Where are the electrons of Hf⁶⁴⁺?

Hf⁶⁴⁺ (oxygen-like hafnium) has 8 electrons and a fixed nucleus, with H = Σᵢ(−½∇ᵢ² − 72/rᵢ) + W (continuum, nonrelativistic, atomic units), where W sums 1/rᵢⱼ over 28 pairs. Let n count the electrons within R of the nucleus. Bound ⟨n⟩ in an exact ground state, of energy E, for R = 0.031, 0.073 and 0.11 bohr.

Bounds are rounded outwards (lower ones down, upper ones up). The gap and percentages come from the printed numbers.

The Hartree–Fock determinant 1s² 2s² 2p⁴ ³P gives E ≤ −8672.0. So for any number t, a lower bound L on H + tn gives, in the ground state, t⟨n⟩ ≥ L − E ≥ L + 8672.0. Smearing the 8 electrons to Gaussians of width s lowers their repulsion, and their difference from a screening charge (charges q shaped like exp(−r²/a²)) has a positive Coulomb energy. Dropping that square gives Onsager's inequality W ≥ Σᵢu(rᵢ) − D, with u(r) = maxₛ[Σq erf(r/√(a² + s²))/r − 1/(√(2π)s)] and D = ΣΣqq′/√(π(a² + a′²)). That leaves independent electrons, whose lowest levels we add up. At t = 0, (q, a) = (1.45, 0.02), (2.76, 0.049), (3.77, 0.092) gives D ≤ 429.08 (the unrounded sum of self-energies near 41.9, 62.0, 61.6 and cross terms near 85.3, 65.5, 113). At a few radii, with one term for each Gaussian and the smeared electron's self-energy last, adding the terms as rounded:

r | best s | u(r) | screened charge 72 − ru
0.01 | 0.015 | 62 + 60 + 45 − 27 = 140 | 70.6
0.02 | 0.018 | 51 + 57 + 45 − 22 = 131 | 69.4
0.05 | 0.029 | 27.7 + 43.4 + 40.4 − 13.8 = 97.7 | 67.1
0.1 | 0.051 | 14.4 + 26.3 + 31.0 − 7.8 = 63.9 | 65.6
0.2 | 0.11 | 7.2 + 13.5 + 17.9 − 3.6 = 35.0 | 65.0

Lower bounds on the filled levels of −½∇² − 72/r + u are 1s² −2462.89, 2s² −571.74, 2p⁴ −562.90, so E ≥ −8320.86 − 429.08 ≥ −8750.0. That gap, 78.0 or 0.90% of the upper bound's size, gets divided by t, so t can't be small, while a large t distorts the atom.

The term tn is a barrier of radius R for t > 0, which bounds the count from below, and a well for t < 0, which bounds it from above. The screening is refitted each time. The table has the best t of a round series, and, if that gives information, a smaller and a larger one.

R | t | L | count
0.031 | 300 | −8162.5 | ≥ 1.69
0.031 | 700 | −7425.5 | ≥ 1.78
0.031 | 1500 | −6194.6 | ≥ 1.65
0.031 | −200 | −9159.9 | ≤ 2.44
0.031 | −500 | −9821.5 | ≤ 2.30
0.031 | −1000 | −11070.4 | ≤ 2.40
0.073 | 100 | −8271.1 | ≥ 4.00
0.073 | 200 | −7835.6 | ≥ 4.18
0.073 | 500 | −6772.4 | ≥ 3.79
0.073 | −100 | −9292.1 | ≤ 6.21
0.073 | −200 | −9889.9 | ≤ 6.09
0.073 | −500 | −11844.1 | ≤ 6.35
0.11 | 70 | −8264.9 | ≥ 5.81
0.11 | 150 | −7736.0 | ≥ 6.24
0.11 | 300 | −6865.6 | ≥ 6.02
0.11 | −150 | −9839.4 | ≤ 7.79
0.11 | −300 | −10976.6 | ≤ 7.69
0.11 | −700 | −14074.3 | ≤ 7.72

For the barrier of height 150 and radius 0.11, (q, a) = (1.5, 0.021), (2.77, 0.052), (3.73, 0.11) gives D ≤ 387.87 and, per electron, the lower bounds 1s² −2321.83, 2s² −466.91, 2p⁴ −442.66, so H + tn ≥ −7348.12 − 387.87 ≥ −7736.0. Hence ⟨n⟩ ≥ (−7736.0 + 8672.0)/150 ≥ 6.24. Keeping the screening of t = 0 would give only 6.22.

For the well of depth 300 and radius 0.11, (q, a) = (1.35, 0.02), (3.09, 0.045), (3.54, 0.078) gives D ≤ 484.72 and, per electron, the lower bounds 1s² −2751.37, 2p⁶ −831.51, so H + tn ≥ −10491.80 − 484.72 ≥ −10976.6. Hence ⟨n⟩ ≤ (−10976.6 + 8672.0)/(−300) ≤ 7.69.

Taking the best rows, and that the count lies between 0 and 8:

R | subshells with ⟨r⟩ < R | determinant's count | certified count | enclosed charge 72 − ⟨n⟩
0.031 | 1s | 2.00 | 1.78 to 2.30 | 69.70 to 70.22
0.073 | 1s | 4.97 | 4.18 to 6.09 | 65.91 to 67.82
0.11 | 1s 2s 2p | 7.02 | 6.24 to 7.69 | 64.31 to 65.76

The intervals span 26%, 38% and 21% of the determinant's counts. On average at most 1.76 electrons lie beyond 0.11 bohr, and at least 0.31 do.